Casimir inequalities for the spin-(1, ½, ½) Heisenberg triangular tube

Each cell n ∈ ℤ has spins aₙ, bₙ and cₙ of lengths 1, ½ and ½ (ħ = 1), and

H = Σₙ [2 (aₙ·aₙ₊₁ + bₙ·bₙ₊₁ + cₙ·cₙ₊₁) + aₙ·bₙ + bₙ·cₙ + aₙ·cₙ].

Bound the ground-state energy per cell, e, in exact rationals by adding angular momenta.

Bounds and percentage ranges are rounded outwards (lower ends down, upper ends up). The gap and percentages come from the printed bounds.

Averaged over n, let x = ⟨aₙ·aₙ₊₁⟩, y = ⟨bₙ·bₙ₊₁ + cₙ·cₙ₊₁⟩/2, z = ⟨aₙ·bₙ + aₙ·cₙ⟩/2 and u = ⟨bₙ·cₙ⟩, so that e = 2x + 4y + 2z + u. A block here is two groups of spins, with one coupling inside each and one between them. The pairs in a group of total length A add up to [A(A + 1) − Σs(s + 1)]/2, and groups of lengths A ≥ B have a scalar product in [−B(A + 1), AB]. A block's lowest level, averaged over its images under the lattice's symmetries, is a linear inequality on the means, and a linear program combines these.

Single bonds give x ≥ −2, y ≥ −3/4, z ≥ −1 and u ≥ −3/4, so e ≥ −4 − 3 − 2 − 3/4 = −39/4 = −9.75.

Blocks of three spins:
- a₂·(a₁ + a₃) ≥ −1×(2 + 1), so x ≥ −3/2 (the last optimum had −2).
- b₂·(b₁ + b₃) ≥ −½×(1 + 1), so y ≥ −1/2 (was −3/4).
- b₂·(b₁ + a₂) ≥ −½×(3/2 + 1), so y + z ≥ −5/4 (was −7/4).
- With b₁ + c₁ of length 0 or 1, a₁·(b₁ + c₁) + 2 b₁·c₁ is at least 0 − 3/2 = −3/2 or −2 + 1/2 = −3/2, so z + u ≥ −3/4 (was −7/4).
Then e = 2x + 3y + (y + z) + (z + u) ≥ −3 − 3/2 − 5/4 − 3/4 = −13/2 = −6.5. An optimal point is x = −3/2, y = −1/2, z = −3/4, u = 0.

Blocks of four spins:
- a₂·(a₁ + b₂ + a₃) ≥ −1×(5/2 + 1), so 2x + z ≥ −7/2 (was −15/4).
Then e = (2x + z) + 4y + (z + u) ≥ −7/2 − 2 − 3/4 = −25/4 = −6.25. An optimal point is x = −3/2, y = −1/2, z = −1/2, u = −1/4. Such blocks of five or six gain nothing in x, y, z and u alone.

Bring in the uncoupled p = ⟨aₙ·bₙ₊₁ + aₙ·cₙ₊₁ + bₙ·aₙ₊₁ + cₙ·aₙ₊₁⟩/4 and q = ⟨aₙ·aₙ₊₂⟩, which must cancel in the end:
- With a₁ + b₂ + c₂ + a₃ of length 0, 1, 2 or 3, 3 a₂·(a₁ + b₂ + c₂ + a₃) + a₁·b₂ + a₁·c₂ + a₁·a₃ + b₂·c₂ + b₂·a₃ + c₂·a₃ is at least 0 − 11/4 = −11/4, −6 − 7/4 = −31/4, −9 + 1/4 = −35/4 or −12 + 13/4 = −35/4, so 6x + 6z + u + 4p + q ≥ −35/4.
- With b₁ + c₁ of length 0 or 1, −a₂·(b₁ + c₁) + b₁·c₁ is at least 0 − 3/4 = −3/4 or −1 + 1/4 = −3/4, so u − 2p ≥ −3/4.
- a₁·a₃ ≤ 1×1, so q ≤ 1.
Then e = (1/3)(6x + 6z + u + 4p + q) + 4y + (2/3)(u − 2p) − (1/3)q ≥ −35/12 − 2 − 1/2 − 1/3 = −23/4 = −5.75. An optimal point is x = −5/4, y = −1/2, z = −1/2, u = −1/4, p = 1/4, q = 1.

All two-group blocks of up to six among seven consecutive spins (ordered a₁, b₁, c₁, a₂, …), with 10 unknowns, stay at −23/4. The uncoupled p and q were picked with hindsight, by trying subsets of the means in this program's certificate.

From above, take products of blocks in which two groups at full length are coupled to their least total spin. The projection theorem gives the moments, and a bond between blocks has their product. Periods of 1, 2 and 3 cells were searched.
- Single spins, repeated every two cells: point a₁, b₂, c₂ up and b₁, c₁, a₂ down. Then x = −1, y = −1/4, z = −1/2 and u = 1/4, so e ≤ −15/4 = −3.75.
- Pairs: nothing lower was found.
- Up to four spins: nothing lower was found.

Numerically, locally translation-invariant density matrices on 9 spins certify e ≥ −5.450 (0.4 s for the best cluster tried), and a matrix-product state of bond dimension 32 certifies e ≤ −5.102 (1 s). The gap between the rational bounds −23/4 and −15/4 is 2.00, about 39% of |e| ≈ 5.102. By the numerical bounds, the rational lower bound's own error is 15 to 33% of that gap.

The matrix-product state has x = −1.3137, y = −0.4120, z = −0.4563, u = 0.0855, p = 0.3552 and q = 0.7977 (uncertified). Its excess over −23/4, which includes its own error, is the sum of each inequality's slack times its multiplier:

inequality | slack | multiplier | product
6x + 6z + u + 4p + q ≥ −35/4 | 0.4340 | 1/3 | 0.1447
y ≥ −1/2 | 0.0880 | 4 | 0.3520
u − 2p ≥ −3/4 | 0.1251 | 2/3 | 0.0834
q ≤ 1 | 0.2023 | 1/3 | 0.0674

These products, from the rounded means, add up to 0.6475.

With coupling J on the z and u bonds, e = 2x + 4y + 2Jz + Ju. Keep to coupled pairs. Other blocks then matter too:
- a₂·(a₁ + b₂ + c₂ + a₃) ≥ −1×(3 + 1), so x + z ≥ −2.
- b₂·(b₁ + a₂ + b₃) ≥ −½×(2 + 1), so 2y + z ≥ −3/2.

J | optimal x, y, z, u | e ≥
0 to 4 | −3/2, −1/2, −1/2, −1/4 | −5 − (5/4)J
4 to 8 | −1, −1/4, −1, 1/4 | −3 − (7/4)J